One electron on the bare nuclei of C₃H₄O₃ (SMILES COC(=O)C=O)

The 10 nuclei of C₃H₄O₃ are fixed by this idealized Z-matrix, in bohr and degrees:
C1
O2 C1 2.7
C3 O2 2.55 C1 114
O4 C3 2.3 O2 128 C1 0
C5 C3 2.9 O2 111 C1 180
O6 C5 2.3 C3 123 O2 0
H7 C1 2.05 O2 108 C3 180
H8 C1 2.05 O2 111 C3 −60
H9 C1 2.05 O2 111 C3 60
H10 C5 2.1 C3 113 O2 180
One nonrelativistic electron in ℝ³ has H = −½Δ − Σ Zᵢ/rᵢ in atomic units. We enclose the deepest levels of this ion, C₃H₄O₃⁴⁵⁺.

Bounds are rounded outwards (lower ones down, upper ones up). Percentages come from the printed numbers.

Near a nucleus Z, the other 9 attract by Φ + U₁ + U₂ + …, where the multipole Uₗ has the angular mean square (Mₗrˡ)²/(2l+1), so M₁ is the field. Its 1s level should be near e = −Z²/2 − Φ. Distances are shown rounded, but all sums use them unrounded.
C1: Φ = 8/2.7 + 6/4.40 + 8/5.11 + 6/6.98 + 8/7.79 + 3×1/2.05 + 1/8.58 ≈ 9.359, so e ≈ −27.359. The fields, 1.1 from O2, 0.31 from C3, 0.31 from O4, 0.24 from H7 and 5 more, combine to M₁ = 1.61; M₂ = 0.381 and M₃ = 0.248.
O2: Φ = 6/2.7 + 6/2.55 + 8/4.36 + 6/4.50 + 8/5.09 + 1/3.86 + 2×1/3.93 + 1/6.33 ≈ 10.243, so e ≈ −42.243. The fields, 0.92 from C3, 0.82 from C1, 0.42 from O4, 0.31 from O6 and 5 more, combine to M₁ = 1.43; M₂ = 0.552 and M₃ = 0.217.
C3: Φ = 6/4.40 + 8/2.55 + 8/2.3 + 6/2.9 + 8/4.58 + 1/6.12 + 2×1/4.96 + 1/4.19 ≈ 12.599, so e ≈ −30.599. The fields, 1.5 from O4, 1.2 from O2, 0.71 from C5, 0.38 from O6 and 5 more, combine to M₁ = 0.500; M₂ = 0.857 and M₃ = 0.444.
O4: Φ = 6/5.11 + 8/4.36 + 6/2.3 + 6/4.54 + 8/6.61 + 1/7.12 + 2×1/5.08 + 1/4.91 ≈ 8.889, so e ≈ −40.889. The fields, 1.1 from C3, 0.42 from O2, 0.29 from C5, 0.23 from C1 and 5 more, combine to M₁ = 2.10; M₂ = 0.611 and M₃ = 0.225.
C5: Φ = 6/6.98 + 8/4.50 + 6/2.9 + 8/4.54 + 8/2.3 + 1/8.36 + 2×1/7.65 + 1/2.1 ≈ 10.807, so e ≈ −28.807. The fields, 1.5 from O6, 0.71 from C3, 0.40 from O2, 0.39 from O4 and 5 more, combine to M₁ = 1.33; M₂ = 0.741 and M₃ = 0.358.
O6: Φ = 6/7.79 + 8/5.09 + 6/4.58 + 8/6.61 + 6/2.3 + 1/8.68 + 2×1/8.71 + 1/3.89 ≈ 8.075, so e ≈ −40.075. The fields, 1.1 from C5, 0.31 from O2, 0.29 from C3, 0.18 from O4 and 5 more, combine to M₁ = 1.91; M₂ = 0.566 and M₃ = 0.218.

Cutting space into disjoint balls and their exterior, with Neumann conditions, lowers every level. For a nucleus alone in a ball of radius d, the slopes of hydrogen's regular s and p solutions at Zd give floors, in units of Z²: O (d = 0.7) has its first two levels above −0.503×64 and −0.181×64; C (d = 0.8) has its first two levels above −0.509×36 and −0.193×36; H (d = 0.6) has no level under −2.557. In C3's ball the others attract by at most Σ Z/(distance − 0.8) ≈ 6/3.60 + 8/1.75 + 8/1.5 + 6/2.1 + 8/3.78 + 1/5.32 + 2×1/4.16 + 1/3.39, which rounds up to 17.6. The exterior's potential is harmonic, so it is lowest on some ball's surface. For each ball, here are that attraction, the floors under its first two levels, and the floor under the potential on its surface.
ball | others | first | second | surface
C1 | 12.4 | −30.8 | −19.4 | −19.9
O2 | 13.0 | −45.2 | −24.6 | −24.5
C3 | 17.6 | −36.0 | −24.6 | −25.1
O4 | 11.1 | −43.3 | −22.7 | −22.6
C5 | 14.7 | −33.1 | −21.7 | −22.2
O6 | 10.1 | −42.3 | −21.7 | −21.6
H10 (the worst H) | 12.5 | −15.1 | – | −14.2
So at most 6 levels lie under ρ = −25.1, set by C3's surface, and the ground energy is at least −45.2, against −1058 for the united atom.

With that count, Temple's lower bound lies about σ²/(−25.1 − e) under the energy of a trial function with variance σ². A plain 1s has σ² ≈ M₁²/Z² + 9M₂²/2Z⁴ + 45M₃²/Z⁶. The factor 1 + Σ Uₗ(1/(lZ²) + r/((l+1)Z)), over l ≤ L, cancels those multipoles and gains about 9M₁²/4Z⁴ + 15M₂²/2Z⁶ + 525M₃²/8Z⁸.
C1: σ² ≈ 1.61²/36 + 0.381²/288 + 0.248²/1037 ≈ 0.073, and with every remainder bounded it is at most 0.073, costing 0.073/2.26 = 0.032. Polarizing gains 0.0045 + 2.3×10⁻⁵ + 2.4×10⁻⁶, and leaves σ² ≤ 0.0012, 0.00030, 0.00021 for L = 1, 2, 3.
O2: σ² ≈ 1.43²/64 + 0.552²/910 + 0.217²/5825 ≈ 0.032, and with every remainder bounded it is at most 0.033, costing 0.033/17.1 = 0.0019. Polarizing gains 0.0011 + 8.7×10⁻⁶ + 1.8×10⁻⁷, and leaves σ² ≤ 0.00038, 2.1×10⁻⁵, 1.1×10⁻⁵ for L = 1, 2, 3.
C3: σ² ≈ 0.500²/36 + 0.857²/288 + 0.444²/1037 ≈ 0.0097, and with every remainder bounded it is at most 0.0100, costing 0.0100/5.50 = 0.0018. Polarizing gains 0.00043 + 0.00012 + 7.7×10⁻⁶, and leaves σ² ≤ 0.0030, 0.00028, 3.5×10⁻⁵ for L = 1, 2, 3.
O4: σ² ≈ 2.10²/64 + 0.611²/910 + 0.225²/5825 ≈ 0.069, and with every remainder bounded it is at most 0.070, costing 0.070/15.8 = 0.0044. Polarizing gains 0.0024 + 1.1×10⁻⁵ + 2.0×10⁻⁷, and leaves σ² ≤ 0.00065, 6.1×10⁻⁵, 4.8×10⁻⁵ for L = 1, 2, 3.
C5: σ² ≈ 1.33²/36 + 0.741²/288 + 0.358²/1037 ≈ 0.051, and with every remainder bounded it is at most 0.052, costing 0.052/3.71 = 0.014. Polarizing gains 0.0031 + 8.8×10⁻⁵ + 5.0×10⁻⁶, and leaves σ² ≤ 0.0023, 0.00030, 0.00013 for L = 1, 2, 3.
O6: σ² ≈ 1.91²/64 + 0.566²/910 + 0.218²/5825 ≈ 0.057, and with every remainder bounded it is at most 0.058, costing 0.058/15.0 = 0.0039. Polarizing gains 0.0020 + 9.2×10⁻⁶ + 1.9×10⁻⁷, and leaves σ² ≤ 0.00053, 4.5×10⁻⁵, 3.3×10⁻⁵ for L = 1, 2, 3.

Lehmann's method treats the 6 functions together: if (H−λ)(H−ρ) is negative on the span of m of them, m levels lie between λ and ρ. Terms between sites are bounded by Cauchy–Schwarz. This and Ritz's upper bounds take 0.8 s of interval arithmetic. The table has each level's enclosure without polarization, its widths before rounding as L grows, and the best enclosure.
level | near | L=0 | widths at L=1, 2, 3 | best | width/Φ
1 | O2 | [−42.2446, −42.2426] | 2×10⁻⁵, 1×10⁻⁶, 5×10⁻⁷ | [−42.2438185, −42.2438179] | 6×10⁻⁶%
2 | O4 | [−40.8938, −40.8892] | 4×10⁻⁵, 3×10⁻⁶, 3×10⁻⁶ | [−40.891747, −40.891743] | 4×10⁻⁵%
3 | O6 | [−40.0786, −40.0747] | 3×10⁻⁵, 3×10⁻⁶, 2×10⁻⁶ | [−40.076775, −40.076772] | 4×10⁻⁵%
4 | C3 | [−30.6010, −30.5991] | 0.0005, 5×10⁻⁵, 8×10⁻⁶ | [−30.599695, −30.599686] | 7×10⁻⁵%
5 | C5 | [−28.822, −28.807] | 0.0006, 8×10⁻⁵, 3×10⁻⁵ | [−28.81040, −28.81035] | 0.0005%
6 | C1 | [−27.392, −27.359] | 0.0005, 0.0001, 8×10⁻⁵ | [−27.36371, −27.36362] | 0.001%

The O levels spread over at least 2.16, from O2 up to O6. The C levels spread over at least 3.23, from C3 up to C1. To more digits C1's e is in [−27.3590845, −27.3590844], so level 6 lies between 0.00453 and 0.00463 below it. The balls' −45.2 was 7.0% too low.